Temple's bound by hand for the lowest S level of charges −1, −1, +4 with masses 5, 1, 45

Particles 1, 2 and 3 have charges −1, −1, +4 and masses 5, 1, 45, and move in continuous space. With ħ = 1,
H = p₁²/10 + p₂²/2 + p₃²/90 − 4/r₁ − 4/r₂ + 1/r₁₂,
where r₁ and r₂ are measured from particle 3 and p₃ = −p₁ − p₂.
The S sector has L = 0 and even parity. Its continuum starts at E∞ = −36, the 1s energy of the pair (1, 3), whose reduced mass is 4.5. Enclose its lowest level E₁ with a single exponential, relative to the binding energy B = E∞ − E₁.

Bounds are rounded outwards (lower ones down, upper ones up). Gaps and the final percentages come from the printed numbers.

Removing the recoil. Particle 3's kinetic energy and a share of particle 1's attraction form a hydrogenic problem, so p₃²/90 − 0.4/r₁ ≥ −45 × 0.4²/2. That leaves an atom with a fixed centre:
H ≥ H′ = p₁²/10 + p₂²/2 − 3.6/r₁ − 4/r₂ + 1/r₁₂ − 3.6

The next level. Removing the positive term 1/r₁₂ lowers the first levels to −44 (1s1s), −38 (1s2s) and −332/9 (1s3s). On 1s1s and 1s2s, r₁₂ has the matrix D ≈ [0.3868, −0.1373; −0.1373, 1.503], and by Cauchy–Schwarz 1/r₁₂ is at least the operator that is D⁻¹ on them and 0 elsewhere (Bazley's projection). Adding D⁻¹ to their energies gives [−41.3280, 0.2441; 0.2441, −37.3124], with eigenvalues −41.343 and −37.298. 1s3s and the higher states stay put, so, rounding down, E₂ ≥ −37.3. With no level in between, (H − E₁)(H + 37.3) ≥ 0, which is Temple's E₁ ≥ ⟨H⟩ − σ²/(−37.3 − ⟨H⟩) for a state with ⟨H⟩ < −37.3 and variance σ².

An uncorrelated function. Take φ = exp(−18r₁ − 3.2r₂), with θᵢ the angle at particle i:
Hφ/φ ≈ −41.23378 − 164/(225r₂) + 1/r₁₂ − 1.28 cos θ₃.
Here ⟨1/r₂⟩ = 3.2, ⟨1/r₁₂⟩ ≈ 3.06519 and ⟨cos θ₃⟩ = 0, so ⟨H⟩ ≈ −41.23378 − 2.33244 + 3.06519 = −40.50103, which rounds up to −40.501. Also ⟨1/r₁₂²⟩ ≈ 17.6046, ⟨1/r₂²⟩ = 20.48, ⟨1/(r₂r₁₂)⟩ ≈ 16.0763, ⟨cos² θ₃⟩ = 1/3 and ⟨cos θ₃/r₁₂⟩ ≈ 0.348207. The covariances of 1/r₂, 1/r₁₂ and cos θ₃ are
[10.24, 6.268, 0; 6.268, 8.209, 0.3482; 0, 0.3482, 0.3333].
Weighted by the coefficients in Hφ/φ, the diagonal gives 5.4403 + 8.2090 + 0.5461 and the cross terms −10.0287, so σ² ≈ 4.167. Subtracting 4.167/3.201 gives −41.803 ≤ E₁ ≤ −40.501.

A correlated function. Take φ = exp(−18r₁ − 3.4r₂ + 0.3r₁₂):
Hφ/φ ≈ −41.9624 − 118/(225r₂) + 0.64/r₁₂ + 1.08 cos θ₁ + 1.02 cos θ₂ − 1.36 cos θ₃.
Here ⟨1/r₂⟩ ≈ 3.1120, ⟨1/r₁₂⟩ ≈ 2.9637, ⟨cos θ₁⟩ ≈ 0.18132, ⟨cos θ₂⟩ ≈ 0.95992 and ⟨cos θ₃⟩ ≈ −0.015999, so ⟨H⟩ ≈ −41.9624 − 1.6321 + 1.8968 + 0.1958 + 0.9791 + 0.0218 = −40.501. The covariances of 1/r₂, 1/r₁₂, cos θ₁, cos θ₂ and cos θ₃ are
[9.807, 5.957, 0.3310, −0.2035, 0.003391; 5.957, 7.609, −0.03262, −0.1727, 0.3310; 0.3310, −0.03262, 0.3243, −0.009595, −0.3090; −0.2035, −0.1727, −0.009595, 0.01406, −0.01130; 0.003391, 0.3310, −0.3090, −0.01130, 0.3326].
Weighted by the coefficients in Hφ/φ, the diagonal gives 2.697 + 3.117 + 0.378 + 0.015 + 0.615 and the cross terms −4.080, so σ² ≈ 2.742. Subtracting 2.742/3.201 gives −41.358 ≤ E₁ ≤ −40.501.

For scale, a separate calculation with 111 Hylleraas terms gives −40.52743 ≤ E₁ ≤ −40.52718, whose upper end gives B ≈ 4.53. These are several choices of exp(−αr₁ − βr₂ + γr₁₂), some tuned on a coarse grid:
choice | α, β, γ | E₁ ≤ | σ² | E₁ ≥ | gap/B
hydrogenic | 18, 3.9130…, 0 | −40.140 | 10.87 | −43.97 | 0.85
tuned for ⟨H⟩ at γ = 0 | 18, 3, 0 | −40.513 | 4.33 | −41.861 | 0.30
tuned for Temple at γ = 0 | 18, 3.2, 0 | −40.501 | 4.167 | −41.803 | 0.29
tuned for ⟨H⟩ | 18, 3, 0 | −40.513 | 4.33 | −41.861 | 0.30
tuned for Temple | 18, 3.4, 0.3 | −40.501 | 2.742 | −41.358 | 0.19
exact cusps | 18, 3.9130…, 5/6 | −40.415 | 6.652 | −42.551 | 0.47

One more term, ψ = (1 + t f) exp(−18r₁ − 3.4r₂ + 0.3r₁₂), with t chosen for the lower bound:
f | t | E₁ ≤ | σ² | E₁ ≥ | gap/B
r₁₂² | −0.22 | −40.462 | 2.335 | −41.201 | 0.16
r₁r₂ cos θ₃ | 0.74 | −40.519 | 1.64 | −41.029 | 0.11
r₂² | 0.58 | −40.401 | 2.64 | −41.253 | 0.19
The table leaves out f = r₁₂, (r₁ − r₂)², r₁r₂, r₁, r₂ and (r₁₂ − r₂), each of which removes under 3% of the lower bound's error. For f = r₁r₂ cos θ₃, in Lehmann's form, E₁ ≥ −37.3 + ‖(H + 37.3)ψ‖²/⟨ψ|H + 37.3|ψ⟩ ≈ −37.3 − (12.988 − 2.6612t + 1.7845t²)/(3.2010 + 0.048454t − 0.036224t²), which at t = 0.74 is at least −41.029.

Measured from −40.52718, that function's upper bound is 0.18% of B higher and its lower bound 11% lower, against 77% without repulsion. Bazley's small matrix itself gives E₁ ≥ −41.35, which is 18% lower.